Hydrogen in a hemisphere: Temple and Lehmann bounds

In atomic units, H = −½∇² − 1/r acts in the 3D continuum region r < 6, z > 0, with ψ = 0 at r = 6 and ψ = 0 on the flat part of the boundary. Enclose E, the lowest level with the angular factor cos θ. Levels are counted within that sector.

Bounds, including intermediate ones, are rounded outwards (lower ones down, upper ones up). Gaps and percentages come from the printed numbers.

If E < ρ ≤ E₂, the second level, then (H − E)(H − ρ) ≥ 0. That gives Temple's E ≥ ⟨H⟩ − variance/(ρ − ⟨H⟩) whenever ⟨H⟩ < ρ. Removing the wall at r = 6 lowers every level, to the Coulomb level n = 1 + 2 = 3, so E₂ ≥ −1²/(2·3²) ≥ −0.05556. A share 0.39 of the kinetic energy holds −1/r above its level n = 2, −0.125/0.39. The other 0.61 sees the empty cavity, whose second level exceeds 0.8288, so E₂ ≥ 0.61·0.8288 − 0.125/0.39 ≥ 0.1850. The tangent 1/r ≤ (27/32)/r² + 8/27 turns the empty cavity's Bessel order 3/2 into 3/4. That function's second positive zero exceeds 6.652, so E₂ ≥ 6.652²/72 − 8/27 ≥ 0.3182. Rounding down, take ρ = 0.31.

The angular factor is an eigenfunction of the angular Laplacian with eigenvalue −2. Put r = 6x and write the radial function as r f(x). On 0 < x < 1,
  Hf = [−x f″ − 4f′ − 12f]/(72x).
The measure is x⁴ dx, and f needs f(1) = 0. The first three basis functions are
  f₁ = 1 − x,  Hf₁ = −(1/9)/x + 1/6
  f₂ = x − x²,  Hf₂ = −(1/18)/x − 1/36 + (1/6)x
  f₃ = x² − x³,  Hf₃ = −5/36 + (1/12)x + (1/6)x²
i, j | ⟨fᵢ, fⱼ⟩ | ⟨fᵢ, Hfⱼ⟩ | ⟨Hfᵢ, Hfⱼ⟩
1, 1 | 1/105 | 0 | 1/2430
1, 2 | 1/168 | 1/3780 | 1/1944
2, 2 | 1/252 | 1/2160 | 23/34020
1, 3 | 1/252 | 1/3024 | 13/22680
2, 3 | 1/360 | 1/2016 | 71/90720
3, 3 | 1/495 | 1/1890 | 17/18144

Alone, f₁ has ⟨H⟩ = 0 ≈ 0.0000 and variance 0.04321. Subtracting 0.04321/0.31 ≈ 0.1394 gives E ≥ −0.140.
The 2×2 secular equation 135ε² − 72ε − 4 = 0 has roots −0.050730 and 0.58407 (rounded up), so E ≤ −0.050730. Lehmann's vector, which maximizes the Temple bound, is near
  f = 3f₁ − 2f₂ = 3 − 5x + 2x²,
  Hf = −(2/9)/x + 5/9 − (1/3)x,
with ⟨H⟩ = −5/114 ≈ −0.0439 and variance 0.005874. Subtracting 0.005874/0.3539 ≈ 0.0166 gives E ≥ −0.0605.
The 3×3 secular equation 288ε³ − 576ε² + 166ε + 11 = 0 has roots −0.055343, 0.42272 and 1.6327 (rounded up), so E ≤ −0.055343. Lehmann's vector is near
  f = 12f₁ − 17f₂ + 7f₃ = 12 − 29x + 24x² − 7x³,
  Hf = −(7/18)/x + 3/2 − (9/4)x + (7/6)x²,
with ⟨H⟩ = −297/5384 ≈ −0.05516 and variance 6.081e-4. Subtracting 6.081e-4/0.3652 ≈ 0.00167 gives E ≥ −0.05683.

More polynomials close the gap, which is given relative to Δ = E₂ − E ≈ 0.477:
functions | Ritz upper | Temple with Ritz's vector | Lehmann lower | gap/Δ | seconds
1 | 0.01 | −0.14 | −0.14 | 0.31 | 0.001
2 | −0.0507 | −0.0754 | −0.0602 | 0.020 | 0.002
3 | −0.0553 | −0.0578 | −0.0568 | 0.0031 | 0.002
4 | −0.055550 | −0.055650 | −0.055606 | 1.2e-4 | 0.004
6 | −0.055555555 | −0.055555584 | −0.055555570 | 3.1e-8 | 0.005

The lower bound that each floor gives, with three functions (the last is min Hψ/ψ for a polynomial with one node):
floor | ρ | Lehmann
free atom | −0.05556 | no bound
shared kinetic energy | 0.185 | −0.05753
inverse-square tangent | 0.3182 | −0.05671
local energy | 0.421 | −0.05636
At ρ = 0.31, raising the lower bound from −0.0568 to −0.055555570 closes 83% of the 3-function gap.

Local-energy bounds on the same level as the outer wall moves:
outer wall's r | lower | upper
4.2 | 0.10664 | 0.10665
5.4 | −0.02317 | −0.02316
6 | −0.05556 | −0.05555
7.8 | −0.10184 | −0.10183
The level crosses zero between r = 4.2 and 5.4.